The zero-point energy of springs on a graph of six sites and nine bonds

Each site has a position x and a momentum p = −i∂/∂x. Enclose the lowest eigenvalue E₀ of
  (a) 2H = Σ pᵢ² + 3x₁² + 3x₂² + x₃² + 3x₄² + 3x₅² + x₆² + (x₁ − x₂)² + 4(x₁ − x₃)² + (x₁ − x₄)² + 4(x₂ − x₄)² + (x₂ − x₅)² + 3(x₃ − x₅)² + (x₃ − x₆)² + (x₄ − x₅)² + 3(x₅ − x₆)²
  (b) 2H = Σ pᵢ² + x₁² + x₂² + x₃² + x₄² + x₅² + x₆² + (x₁ − x₂)² + (x₁ − x₃)² + (x₁ − x₄)² + (x₂ − x₄)² + (x₂ − x₅)² + (x₃ − x₅)² + (x₃ − x₆)² + (x₄ − x₅)² + (x₅ − x₆)²

Bounds are rounded outwards (lower ones down, upper ones up), and the rounded matrix W has its diagonal lowered where the proof needs it. Percentages come from the rounded numbers as printed.

(a) The potential is xᵀKx/2, with K = [[9, −1, −4, −1, 0, 0], [−1, 9, 0, −4, −1, 0], [−4, 0, 9, 0, −3, −1], [−1, −4, 0, 9, −1, 0], [0, −1, −3, −1, 11, −3], [0, 0, −1, 0, −3, 5]]. Dropping the springs gives E₀ ≥ 1 + 2√3 ≥ 4.4641, and a product of Gaussians gives E₀ ≤ ½Σ√Kᵢᵢ = 6 + √5/2 + √11/2 ≤ 8.7764. The exact answer is ½ tr √K, so let W be a rounded, symmetric √K. With A = ∇ + Wx and R = K − W², 2H = A†·A + ΣWᵢᵢ + xᵀRx. If R is diagonally dominant then R ⪰ 0, and ½ tr W is a lower bound. The energy of the state exp(−xᵀWx/2) exceeds that by ¼ tr(RW⁻¹), which is at most (tr R)/(4w) if W ⪰ w > 0.

Keeping only the diagonal and the bonds, take W = [[2.7, −0.2, −0.7, −0.2, 0, 0], [−0.2, 2.8, 0, −0.7, −0.2, 0], [−0.7, 0, 2.6, 0, −0.5, −0.3], [−0.2, −0.7, 0, 2.8, −0.2, 0], [0, −0.2, −0.5, −0.2, 3, −0.6], [0, 0, −0.3, 0, −0.6, 1.9]].
Then R = [[1.14, −0.04, −0.29, −0.04, −0.43, −0.21], [−0.04, 0.59, −0.24, −0.16, 0.02, −0.12], [−0.29, −0.24, 1.41, −0.24, −0.38, 0.05], [−0.04, −0.16, −0.24, 0.59, 0.02, −0.12], [−0.43, 0.02, −0.38, 0.02, 1.31, −0.21], [−0.21, −0.12, 0.05, −0.12, −0.21, 0.94]], whose diagonal dominates by 0.13, 0.01, 0.21, 0.01, 0.25, 0.23. So E₀ ≥ 7.9. Gershgorin's discs give w = 1, and E₀ ≤ 7.9 + 5.98/(4·1) = 9.395, which does not improve on the earlier upper bound.

Take W = [[2.84, −0.2, −0.7, −0.2, −0.08, −0.06], [−0.2, 2.86, −0.06, −0.7, −0.2, −0.04], [−0.7, −0.06, 2.8, −0.06, −0.54, −0.28], [−0.2, −0.7, −0.06, 2.86, −0.2, −0.04], [−0.08, −0.2, −0.54, −0.2, 3.18, −0.6], [−0.06, −0.04, −0.28, −0.04, −0.6, 2.1]].
Then R = [[0.3544, −0.0604, −0.136, −0.0604, −0.0124, 0.0364], [−0.0604, 0.2452, 0.0384, −0.0812, −0.0044, 0.0216], [−0.136, 0.0384, 0.2928, 0.0384, −0.0188, 0.0012], [−0.0604, −0.0812, 0.0384, 0.2452, −0.0044, 0.0216], [−0.0124, −0.0044, −0.0188, −0.0044, 0.1496, −0.004], [0.0364, 0.0216, 0.0012, 0.0216, −0.004, 0.1448]], whose diagonal dominates by 0.0488, 0.0392, 0.06, 0.0392, 0.1056, 0.06. So E₀ ≥ 8.32. Gershgorin's discs give w = 1.08, and E₀ ≤ 8.32 + 1.432/(4·1.08) ≤ 8.6515.

Hence 8.32 ≤ E₀ ≤ 8.6515, a gap of 7.9% of the upper bound on what the springs add (8.6515 − 4.4641 = 4.1874). Numerically (uncertified) E₀ ≈ 8.4490, so the upper bound has 61% of the slack.

(b) Now K = [[4, −1, −1, −1, 0, 0], [−1, 4, 0, −1, −1, 0], [−1, 0, 4, 0, −1, −1], [−1, −1, 0, 4, −1, 0], [0, −1, −1, −1, 5, −1], [0, 0, −1, 0, −1, 3]]. Without springs, E₀ ≥ 3, and a product of Gaussians gives E₀ ≤ ½Σ√Kᵢᵢ = 4 + √3/2 + √5/2 ≤ 5.9841.

Keeping only the diagonal and the bonds, take W = [[1.8, −0.3, −0.3, −0.3, 0, 0], [−0.3, 1.8, 0, −0.3, −0.3, 0], [−0.3, 0, 1.7, 0, −0.3, −0.3], [−0.3, −0.3, 0, 1.8, −0.3, 0], [0, −0.3, −0.3, −0.3, 2, −0.3], [0, 0, −0.3, 0, −0.3, 1.5]].
Then R = [[0.49, −0.01, 0.05, −0.01, −0.27, −0.09], [−0.01, 0.49, −0.18, −0.1, 0.05, −0.09], [0.05, −0.18, 0.84, −0.18, 0.02, −0.13], [−0.01, −0.1, −0.18, 0.49, 0.05, −0.09], [−0.27, 0.05, 0.02, 0.05, 0.64, −0.04], [−0.09, −0.09, −0.13, −0.09, −0.04, 0.57]], whose diagonal dominates by 0.06, 0.06, 0.28, 0.06, 0.21, 0.13. So E₀ ≥ 5.3. Gershgorin's discs give w = 0.8, and E₀ ≤ 5.3 + 3.52/(4·0.8) = 6.4, which does not improve on the earlier upper bound.

Take W = [[1.9, −0.28, −0.28, −0.28, −0.06, −0.04], [−0.28, 1.9, −0.04, −0.3, −0.28, −0.04], [−0.28, −0.04, 1.9, −0.04, −0.28, −0.3], [−0.28, −0.3, −0.04, 1.9, −0.28, −0.04], [−0.06, −0.28, −0.28, −0.28, 2.14, −0.28], [−0.04, −0.04, −0.3, −0.04, −0.28, 1.62]].
Then R = [[0.1496, −0.0496, 0.0128, −0.0496, −0.004, 0.0176], [−0.0496, 0.14, −0.0288, −0.02, 0.008, 0.0272], [0.0128, −0.0288, 0.14, −0.0288, 0.008, −0.0368], [−0.0496, −0.02, −0.0288, 0.14, 0.008, 0.0272], [−0.004, 0.008, 0.008, 0.008, 0.1032, −0.056], [0.0176, 0.0272, −0.0368, 0.0272, −0.056, 0.2024]], whose diagonal dominates by 0.016, 0.0064, 0.0248, 0.0064, 0.0192, 0.0376. So E₀ ≥ 5.68. Gershgorin's discs give w = 0.92, and E₀ ≤ 5.68 + 0.8752/(4·0.92) ≤ 5.9179.

Hence 5.68 ≤ E₀ ≤ 5.9179, a gap of 8.2% of the upper bound on what the springs add (5.9179 − 3 = 2.9179). Numerically E₀ ≈ 5.7976, so the upper bound has 51% of the slack.